A band-filling lower bound for the infinite-U Hubbard model on the dimerized chain at n = 1/3

Spin-½ electrons move on an infinite one-dimensional lattice with sites A and B in each cell, and the operators c are projected so that no site is doubly occupied. Each cell's bonds, with the far end's cell offset in brackets, are of two types:
  α (strong): A–B, with t = 1
  β (weak): B–A(1), with t = 0.3
Each site has two bonds.

  H = −Σ_bonds t T_ij,

with T_ij = Σ_σ (c†_iσ c_jσ + h.c.) and n_i = n_i↑ + n_i↓. There are n = 1/3 electrons per site, or 2/3 per cell, and e is the ground-state energy per site. How well does Pauli's principle for the projected operators bound e?

Bounds are rounded outwards (lower ones down, upper ones up), and a tiny safety margin can shift even round values. Gaps and percentages come from the printed numbers.

All sites are equivalent, so a ground state averaged over lattice symmetries and spin rotations has ⟨n_iσ⟩ = 1/6. The projected operators obey {c_iσ, c†_jσ} = δ_ij (1 − n_i,−σ), so a level ε of the hopping matrix holds at most 5/6 of an electron of each spin. For any μ,
  e ≥ (1/3)μ + 2 avg f(ε), with f = min(0, τ) and τ = (5/6)(ε − μ),
where avg is the mean over the levels.

At wave number k the levels solve ε² − 1.09 − 0.6 cos k = 0. Let w sum the products of t over the walks of j steps from A to each site. By j:
    1: 1 on B; 0.3 on B(−1). Σw² = 1.09.
    2: 1.09 on A; 0.3 on A(−1), A(1). Σw² = 1.3681.
    3: 1.18 on B; 0.627 on B(−1); 0.3 on B(1); 0.09 on B(−2). Σw² = 1.883629.
    4: 1.3681 on A; 0.654 on A(−1), A(1); 0.09 on A(−2), A(2). Σw² ≈ 2.7433.
    5: 1.5643 on B; 1.06443 on B(−1); 0.681 on B(1); 0.2862 on B(−2); 0.09 on B(2); 0.027 on B(−3). Σw² ≈ 4.1345.
The moment M_j = avg ε^j is (−1)^j w at the start, and M_2j = Σw². So M_2 = 1.09, M_4 = 1.3681, M_6 = 1.883629 and M_8 ≈ 2.7433, and odd ones vanish. Numbers marked ≈ are rounded from exact fractions, which the later steps use.

A site's |t| add up to 1.3, so x = ε/1.3 lies in [−1, 1], and any polynomial p(x) ≤ f there gives a bound. It suffices that p ≤ 0 and p ≤ τ, which exact root isolation confirms. The mean of x^j is M_j/1.3^j, shown rounded where it is long.
  μ = −1.3: τ = (5/6)ε + 13/12, p = −0.001, and −13/30 + 2(−0.001) gives e ≥ −0.4354.
  μ = −1.1: τ = (5/6)ε + 11/12, p = −0.148x⁶ + 0.263x⁵ + 0.014x⁴ − 0.225x³ + 0.068x² + 0.048x − 0.021, and −11/30 + 2(−0.021 + 0.068 × 109/169 + 0.014 × 0.47901 − 0.148 × 0.39024) gives e ≥ −0.4231.
For the last, with each entry rounded from its exact value:
ε | τ | f | p
−1.3 | −0.167 | −0.167 | −0.173
−0.975 | 0.104 | 0 | −0.008
−0.65 | 0.375 | 0 | −0.010
−0.325 | 0.646 | 0 | −0.025
0 | 0.917 | 0 | −0.021
0.325 | 1.188 | 0 | −0.008
0.65 | 1.458 | 0 | −0.001
0.975 | 1.729 | 0 | −0.001
1.3 | 2.000 | 0 | −0.001

Upper bounds come from trial states. Uncorrelated sites, filled at random, have energy 0. A Fermi sea with one fixed spin direction on each site (a net spin of 0.17 per site) gives e ≤ −0.38324. Matrix-product states of bond dimension 16 and 40 give e ≤ −0.38322 and −0.38324, the last with Sᶻ = 1/3 per cell. A gap is the distance from a lower bound to −0.38324, relative to the energy 0.38324 gained over the uncorrelated sites.

Higher degrees use longer walks:
highest degree allowed | μ | lower bound | gap | seconds
2 | −1.3 | −0.43534 | 14% | 0.1
4 | −1.3 | −0.43534 | 14% | <0.1
6 | −1.1 | −0.42306 | 10% | <0.1
8 | −1.16 | −0.41895 | 9.3% | 0.1
12 | −1.13 | −0.41604 | 8.6% | 0.2
16 | −1.13 | −0.41537 | 8.4% | 0.3
24 | −1.13 | −0.41459 | 8.2% | 0.8

Without the projection, the degree-24 bound on the free band is −0.42041, a gap of 9.7%. The table's last row closes 16% of that.

Anderson's bound instead spreads one cell of H − μN over equivalent terms of an operator h on the sites A0 B0 A1 B1 A2 B2, numbered from 1, and takes its lowest level over all particle numbers. Sites are named by position, so B1 is site B of cell 1. The best weights, at μ = −0.79, round to
  h = −0.43(T_12 + T_56)/2 − 0.57 T_34 − 0.3(T_23 + T_45)/2 + 0.25(n_1 + n_6)/2 + 0.41(n_2 + n_5)/2 + 0.92(n_3 + n_4)/2.
With 0, 1, 2, … electrons the lowest levels are about 0.00, −0.20, −0.259, −0.253, 0.11, 0.52, 1.58. The proved minimum gives e ≥ [−0.25939 − 0.79 × 2/3]/2 ≥ −0.39303. A separate certificate, not shown, has less rounded coefficients, and its own minimum over all particle numbers gives −0.39300.
Below, n varies, and new upper bounds are from mean-field states.
n | no projection | degree 24 | cluster | upper bound
1/8 | −0.16205 | −0.16192 | −0.16251 | −0.15957
1/4 | −0.31975 | −0.31792 | −0.30781 | −0.30268
1/3 | −0.42041 | −0.41459 | −0.39300 | −0.38324
1/2 | −0.60638 | −0.57565 | −0.51294 | −0.51131
3/4 | −0.83850 | −0.54895 | −0.30781 | −0.30268
7/8 | −0.93420 | −0.30765 | −0.16251 | −0.15957
The cluster beats the degree-24 bound at n = 1/4, 1/3, 1/2, 3/4 and 7/8.

Result: −0.39300 ≤ e ≤ −0.38324, a gap of 2.5%. The lower bound comes from the separate certificate for the cluster.